Checking a proposed bound for the XYZ model on a tree of five sites

Each site has a spin ½ with Pauli matrices X, Y, Z, and a string is a product of these. A bound on the lowest eigenvalue E₀ is claimed by adding the numbered lines. Is the proof sound, and is the claim true?
  (a) H = −3X₁X₂ − 3X₂X₃ − 3X₂X₄ − X₄X₅ − 2Y₁Y₂ − 2Y₂Y₃ − Y₂Y₄ − Y₄Y₅ + Z₁Z₂ + Z₂Z₃ + 2Z₂Z₄ + Z₄Z₅
    (1) −3X₂X₃ − 2Y₂Y₃ + Z₂Z₃ ≥ −4, as the strings commute, and their product keeps the three terms from all being negative
    (2) −3X₁X₂ + 2Z₂Z₄ ≥ −√13, as these anticommute
    (3) Z₁Z₂ ≥ −1
    (4) −2Y₁Y₂ − 3X₂X₄ ≥ −√13, as these anticommute
    (5) −Y₂Y₄ − X₄X₅ ≥ −√2, as these anticommute
    (6) Z₄Z₅ ≥ −1
    (7) −Y₄Y₅ ≥ −1
    Claim: E₀ ≥ −7 − √2 − 2√13
  (b) H = −X₁X₂ − X₂X₃ − 2X₂X₄ − X₄X₅ − 2Y₁Y₂ − 2Y₂Y₃ − 2Y₂Y₄ − 2Y₄Y₅ + 3Z₁Z₂ + 3Z₂Z₃ + 2Z₂Z₄ + 3Z₄Z₅
    (1) −X₁X₂ + 3Z₂Z₃ − 2Y₂Y₄ ≥ −√14, as these anticommute
    (2) 3Z₁Z₂ − 2Y₂Y₃ − 2X₂X₄ ≥ −√17, as these anticommute
    (3) −2Y₁Y₂ − X₂X₃ + 2Z₂Z₄ ≥ −3, as these anticommute
    (4) −X₄X₅ ≥ −1
    (5) −2Y₄Y₅ ≥ −2
    Claim: E₀ ≥ −6 − √14 − √17

Proved bounds are rounded outwards (lower ones down, upper ones up). Percentages come from the rounded numbers as printed.

(a) Line by line:
(1) (−X₂X₃)(−Y₂Y₃) = −Z₂Z₃, so when the first two terms are negative the third is negative too. The least value is −6, not −4.
(2) (−3X₁X₂ + 2Z₂Z₄)² = 13, so the minimum is −√13.
(3) (Z₁Z₂)² = 1, so the minimum is −1.
(4) (−2Y₁Y₂ − 3X₂X₄)² = 13, so the minimum is −√13.
(5) (−Y₂Y₄ − X₄X₅)² = 2, so the minimum is −√2.
(6) (Z₄Z₅)² = 1, so the minimum is −1.
(7) (−Y₄Y₅)² = 1, so the minimum is −1.
The left sides add up to H. With line (1) corrected, the argument proves only E₀ ≥ −6 − √13 − 1 − √13 − √2 − 1 − 1 = −9 − √2 − 2√13 ≥ −17.6254, against the claimed −7 − √2 − 2√13 ≈ −15.6253.

For an upper bound, take these blocks side by side (unnormalized, with Z = 1 on ↑):
  |↑↑↑⟩ − 2|↑↑↓⟩ − 3|↑↓↑⟩ + 2|↑↓↓⟩ − 2|↓↑↑⟩ + 3|↓↑↓⟩ + 2|↓↓↑⟩ − |↓↓↓⟩ on sites 1, 2 and 3, with ⟨X₂⟩ = −7/9, ⟨Y₂⟩ = ⟨Z₂⟩ = 0, ⟨X₁X₂⟩ = ⟨X₂X₃⟩ = 8/9, ⟨Y₁Y₂⟩ = ⟨Y₂Y₃⟩ = 4/9, ⟨Z₁Z₂⟩ = ⟨Z₂Z₃⟩ = −4/9
  |↑↑⟩ − 2|↑↓⟩ − 2|↓↑⟩ + |↓↓⟩ on sites 4 and 5, with ⟨X₄⟩ = −4/5, ⟨Y₄⟩ = ⟨Z₄⟩ = 0, ⟨X₄X₅⟩ = 1, ⟨Y₄Y₅⟩ = 3/5, ⟨Z₄Z₅⟩ = −3/5
A term's mean is the product of its parts' means in the blocks. This gives ⟨H⟩ = −3·(8/9) − 3·(8/9) − 3·(−7/9)·(−4/5) − 1 − 2·(4/9) − 2·(4/9) − 3/5 − 4/9 − 4/9 − 3/5 = −181/15 ≤ −12.0666. That does not contradict the claim.

On any set of mutually anticommuting strings P, Σ⟨P⟩² ≤ 1, because the operator Σ⟨P⟩P has the mean Σ⟨P⟩² and squares to that same number. These inequalities can be added with weights. The weighted sets
  3 × {X₂X₄, Y₁Y₂, Z₂Z₃}
  6 × {X₁X₂, Y₂Y₃, Z₂Z₄}
  3 × {X₂X₃, Y₁Y₂, Z₂Z₄}
  3 × {X₂X₃, Y₂Y₄, Z₁Z₂}
  2 × {X₄X₅, Y₂Y₄}
  2 × {X₂X₄, Z₄Z₅}
  2 × {X₂X₄, Y₄Y₅}
add up to 6⟨X₁X₂⟩² + 6⟨X₂X₃⟩² + 7⟨X₂X₄⟩² + 2⟨X₄X₅⟩² + 6⟨Y₁Y₂⟩² + 6⟨Y₂Y₃⟩² + 5⟨Y₂Y₄⟩² + 2⟨Y₄Y₅⟩² + 3⟨Z₁Z₂⟩² + 3⟨Z₂Z₃⟩² + 9⟨Z₂Z₄⟩² + 2⟨Z₄Z₅⟩² ≤ 21. By Cauchy–Schwarz, with each squared coupling divided by its coefficient in that sum,
  ⟨H⟩² ≤ 21·(9/6 + 9/6 + 9/7 + 1/2 + 4/6 + 4/6 + 1/5 + 1/2 + 1/3 + 1/3 + 4/9 + 1/2) = 5311/30,
so E₀ ≥ −13.3054. The claim is true, though its proof was not sound.

Hence −13.3054 ≤ E₀ ≤ −12.0666, a gap of 10% of the trial energy's depth below the spectrum's mean (at 0). Numerically (uncertified) E₀ ≈ −12.7017, so the upper bound has 51% of the slack.

(b) Line by line:
(1) (−X₁X₂ + 3Z₂Z₃ − 2Y₂Y₄)² = 14, so the minimum is −√14.
(2) (3Z₁Z₂ − 2Y₂Y₃ − 2X₂X₄)² = 17, so the minimum is −√17.
(3) (−2Y₁Y₂ − X₂X₃ + 2Z₂Z₄)² = 9, so the minimum is −3.
(4) (−X₄X₅)² = 1, so the minimum is −1.
(5) (−2Y₄Y₅)² = 4, so the minimum is −2.
The left sides add up to H − (3Z₄Z₅), not to H. With the missing term bounded by its size, the argument proves only E₀ ≥ −√14 − √17 − 3 − 1 − 2 − 3 = −9 − √14 − √17 ≥ −16.8648, against the claimed −6 − √14 − √17 ≈ −13.8648.

For an upper bound, start from the uniform mixture with Z₁Z₂ = Z₂Z₃ = Z₄Z₅ = −1, Y₄Y₅ = 1. With c = cos θ and s = sin θ, U = exp(iθG/2) has U†PU = cP + i·sPG if P anticommutes with G. Apply U in turn for
  G = Z₁X₂Y₃, c₁ = 21/29, s₁ = −20/29
  G = Y₁X₂Z₃, c₂ = 4/5, s₂ = −3/5
  G = Z₂X₄Y₅, c₃ = 24/25, s₃ = 7/25
  G = Y₂X₄Z₅, c₄ = 24/25, s₄ = −7/25
Only products of the fixed strings have nonzero means in the starting state, so ⟨X₁X₂⟩ = −c₁s₂c₃c₄ = 36288/90625, ⟨X₂X₃⟩ = −s₁c₂c₃c₄ = 9216/18125, ⟨X₂X₄⟩ = −s₃s₄ = 49/625, ⟨X₄X₅⟩ = c₃c₄ = 576/625, ⟨Y₁Y₂⟩ = −s₂c₃ = 72/125, ⟨Y₂Y₃⟩ = −s₁c₃ = 96/145, ⟨Y₂Y₄⟩ = −s₄ = 7/25, ⟨Y₄Y₅⟩ = c₃ = 24/25, ⟨Z₁Z₂⟩ = −c₁c₄ = −504/725, ⟨Z₂Z₃⟩ = −c₂c₄ = −96/125, ⟨Z₂Z₄⟩ = −s₃ = −7/25, ⟨Z₄Z₅⟩ = −c₄ = −24/25. This gives ⟨H⟩ = −36288/90625 − 9216/18125 − 2·(49/625) − 576/625 − 2·(72/125) − 2·(96/145) − 2·(7/25) − 2·(24/25) + 3·(−504/725) + 3·(−96/125) + 2·(−7/25) + 3·(−24/25) ≤ −14.7729. That is below the claimed bound, so the claim is false.

Hence −16.8648 ≤ E₀ ≤ −14.7729, a gap of 14% of the trial energy's depth below the spectrum's mean (at 0). Numerically E₀ ≈ −15.1398, so the lower bound has 82% of the slack.